Band bottom of a square array of dots and antidots with plane group p4

A particle in the infinite continuum has H = −∇²/(4π²) + V. The cell is spanned by perpendicular vectors of length 1. With centres in fractional coordinates, V = 4 in a square of side 0.3 (parallel to the axes) centred at (1/2, 1/2); V = −4 in squares of side 0.14 (parallel to the axes) centred at (0.2, 1/4), (1/4, 0.8), (3/4, 0.2) and (0.8, 3/4); and V = 0 elsewhere. Bound its least energy E₀.

Bounds are rounded outwards (lower ones down, upper ones up), and each term in a sum's upper bound is rounded up. Percentage widths come from the printed numbers.

The squares fill f = 0.3² ≈ 0.09000 and 4×0.14² ≈ 0.07840 of the cell. So ⟨V⟩ ≈ 0.0464, its variance is σ² ≈ 2.6922, and −4 ≤ E₀ ≤ 0.047. Wave vectors are listed in the reciprocal basis, so exp(2πi G·r) is periodic for integers G = (h, j), and |G|² = h² + j². The ground state is periodic, and every wave but the constant has kinetic energy t = |G|² ≥ 1. Temple's bound fails, since 1 − 4 doesn't exceed ⟨V⟩. Capping all those t at 1 lowers H to 1 + V minus the projector on the constant. So E is a lower bound if 1 + V − E is positive, with harmonic mean at least 1. At E = −3.1 that mean is 1/(0.09/8.1 + 0.0784/0.1 + 0.8316/4.1) ≈ 1.0021.

The Fourier coefficients are V(G) = Σ V f F S, where F is the product of sin x/x at x = π × side × each Cartesian component of G, and S is the mean of exp(−2πi G·r) over the centres. Let w sum |V(G)|² over a set of equivalent G, so that by Parseval the w total σ². Off the constant, H ≥ t − 4, so by the Schur complement any E below −3 with Σ w/(t − 4 − E) ≤ ⟨V⟩ − E is a lower bound. Try E = −3.192, with F and w calculated from unrounded values:

G | count | t | F | S | w | w/(t − 0.808) ≤
(1, 0) | 4 | 1 | 0.858, 0.968 | −1, 0.155 | 0.50674 | 2.6393
(1, 1) | 4 | 2 | 0.737, 0.937 | 1, 0 | 0.28146 | 0.2362
(2, 0) | 4 | 4 | 0.505, 0.876 | 1, −0.905 | 0.73995 | 0.2319
(2, 1) | 4 | 5 | 0.433, 0.848 | −1, −0.448 | 0.005381 | 0.0013
(1, 2) | 4 | 5 | 0.433, 0.848 | −1, 0.139 | 0.14897 | 0.0356
(2, 2) | 4 | 8 | 0.255, 0.767 | 1, 0.809 | 0.04245 | 0.0060
(3, 0) | 4 | 9 | 0.109, 0.734 | −1, −0.405 | 0.01157 | 0.0015
(3, 1) | 4 | 10 | 0.094, 0.711 | 1, −0.182 | 0.02205 | 0.0024
(1, 3) | 4 | 10 | 0.094, 0.711 | 1, 0.182 | 0.000180 | 0.0001

The remaining 0.93345, or 35% of σ², has t ≥ 13 and adds at most 0.0766. The total, 3.2309, is under ⟨V⟩ − E ≥ 3.2383, so E₀ ≥ −3.192, which is worse than −3.1.

Now keep all waves below t = Λ, and write [g] for a function's matrix in them. Schur's bound subtracts ([V²] − [V]²)/(Λ − 4 − E) from [V]. Capping the kinetic energy at Λ replaces [V] by [1/(Λ + V − E)]⁻¹ − Λ + E, since a positive g is at least [1/g]⁻¹. Either way, E is a lower bound if t plus that matrix has no eigenvalue below E.

waves | Λ | Ritz (upper) | Schur | capped | width/(⟨V⟩ − E₀) | time
1 | 1 | 0.05 | −3.72 | −3.10 | 669% | 5 ms
9 | 4 | −0.20 | −1.45 | −1.11 | 193% | 6 ms
21 | 8 | −0.32 | −0.70 | −0.61 | 62% | 4 ms
69 | 25 | −0.406 | −0.453 | −0.447 | 8.7% | 9 ms
193 | 64 | −0.4224 | −0.4308 | −0.4306 | 1.7% | 45 ms
593 | 193 | −0.4246 | −0.4261 | −0.4261 | 0.32% | 0.6 s

So −0.4261 ≤ E₀ ≤ −0.4246. The table's percentages take ⟨V⟩ − E₀ as 0.471. From 69 waves on, the width falls about as Λ^−1.6. The Ritz state has kinetic energy 0.36, and 0.88% and 21% of its weight in the two sets of squares, which fill 9.0% and 7.8%.

Second-order perturbation theory has Σw/t ≈ 0.50674 + 0.14073 + 0.18499 + 0.00108 + 0.02979 + 0.00531 + 0.00129 + 0.00221 + 0.00002, plus at most 0.0719. Its energy, in [−0.898, −0.825], is provably too low.

At other strengths:

V scaled by | ⟨V⟩ | capped, one wave | E₀ from 193 waves
−1 | −0.046 | −3.115 | [−1.7812, −1.7734]
0.25 | 0.012 | −0.261 | [−0.0316, −0.0311]
1 | 0.046 | −3.100 | [−0.4306, −0.4224]
4 | 0.186 | −15.083 | [−6.63, −6.39]